Bose–Bose mixture on the nbo net at filling 1 + 1

Each site of the infinite nbo net (the face and edge centres of a cubic lattice, with square-planar bonds) holds any number of bosons a and b, with n = n_a + n_b. A site has 4 neighbours.
H = −Σ_⟨ij⟩ K_ij + Σ u_i, with K_ij = a_i†a_j + b_i†b_j + h.c. and u = 5n_a(n_a − 1) + 5n_b(n_b − 1) + (5/2)n_a n_b.
Bound e, the lowest energy per site at mean density ⟨n_a⟩ = 1 and ⟨n_b⟩ = 1.

Bounds and percentage ranges are rounded outwards (lower ends down, upper ends up), and the tail's coefficients down. Gaps and other percentages come from the printed numbers.

Anderson's bound writes H as a sum of overlapping cluster Hamiltonians h, each at least its lowest level. A chemical potential handles the density: replacing u by v = u − 2.1n shifts e by −4.2. Each h conserves N = Σ n, so small N can be diagonalized (levels at or near the minimum are rounded down, to certified floors). For the tail of large N, h is bounded by a sum of one-site floors, since ±K_ij ≤ n_i + n_j, and minimizing over the composition gives u ≥ (25/8)n² − 5n.
A bond has h = −K₁₂ + ¼(v₁ + v₂). On |ab, ab⟩, |a², b²⟩, |ab², a⟩, |a²b, b⟩, |a²b², 0⟩ (symmetrized) it is [−0.85, 0, −2, −2, 0; 0, 2.9, −√2, −√2, 0; −2, −√2, 1.65, 0, −√2; −2, −√2, 0, 1.65, −√2; 0, 0, −√2, −√2, 5.4]. For N = 0…5 the lowest levels, with their (N_a, N_b), are 0, −1.525 (1, 0), −2.762 (1, 1), −3.075 (2, 1), −3.0793 (2, 2), −1.782 (3, 2). For whole n the floor is 0.78125n² − 2.775n ≥ 2n − 7.29375 on each end, so h ≥ 2N − 14.5875, which is at least −2.5875 from N = 6 on. So e ≥ 4.2 + 2 × (−3.0793) ≥ −1.959.

For the star of bonds around a site, let h be 0.43u − 1.37n at the centre, plus the mean of 0.57u − 1.98n − 2K over its 4 neighbours. For N = 0…12 the lowest levels, with their (N_a, N_b), are 0, −2.024 (1, 0), −3.623 (1, 1), −4.632 (2, 1), −5.566 (2, 2), −6.248 (3, 2), −6.849 (3, 3), −7.213 (4, 3), −7.496 (4, 4), −7.498 (5, 4), −7.421 (5, 5), −6.919 (6, 5), −6.334 (6, 6), and none is below −5.421 from there to N = 16. For whole n the floor is 1.34375n² − 5.52n ≥ n − 7.665 on the centre and 0.44531n² − 1.7075n ≥ n − 4.11471 on each of 4 tips, so h ≥ N − 24.124, which is at least −7.124 from N = 17 on. The stars add up to H with u replaced by u − 3.35n, so e ≥ 6.7 − 7.498 ≥ −0.798.

Trial states bound e from above. The best Gutzwiller product of one-site states that was found has probabilities P(0), P(1), … ≈ 0.020, 0.228, 0.513, 0.209, 0.028, 0.002, <0.001, … with |⟨a⟩| = 0.85 and |⟨b⟩| = 0.85. From its unrounded amplitudes, on-site energy 6.026 and hopping −5.829 give e ≤ 0.197. Products of clusters of 2 sites, holding 1/4 of the bonds, give 0.142.

In the table, a cluster's bonds first have equal weights within a class, each with its share of its ends. Then each u, n_a, n_b and bond gets its own weight. The chemical potential is optimized for every entry. Sectors up to the listed N are certified one by one, on symmetric states, which hold the lowest level by Perron–Frobenius. An asterisk means that the tail's floor is reached, so a higher N could do better. The stars worked out above go to a higher N than their row, and prove more. Gaps from the reweighted bounds to 0.142 are relative to T = 5.83, the size of the hopping energy in the cluster product.
clusters | sites | N ≤ | states in the largest sector | e ≥ (equal) | e ≥ (reweighted) | gap | seconds
bonds | 2 | 18 | 50 | −1.959 | −1.959 | 36% | 0.8
pairs of adjacent bonds | 3 | 10 | 225 | −1.244 | −1.173 | 23% | 1
stars | 5 | 15 | 8579 | −1.001* | −0.801* | 16% | 10

For the stars, leaving the weights of n or of u unoptimized gives −0.817 or −0.852. With all weights free, also making equivalent sites agree on every P(n) up to n = 5 gives −0.697. Thus −0.697 ≤ e ≤ 0.142, and the Gutzwiller bound is too high by 0.94% to 16% of T.

With the hopping scaled by s, using reweighted pairs of adjacent bonds:
s | e ≥ | Gutzwiller e ≤
1/4 | 2.272 | 2.501
1/2 | 1.525 | 2.429
3/4 | 0.321 | 1.535
5/4 | −2.831 | −1.338
3/2 | −4.584 | −2.985
2 | −8.248 | −6.471
As e is concave in s, the true hopping energy at s = 1 is at least (−8.248 − 0.142)/1 = −8.39 and at most (0.142 − 2.272)/0.75 = −2.84.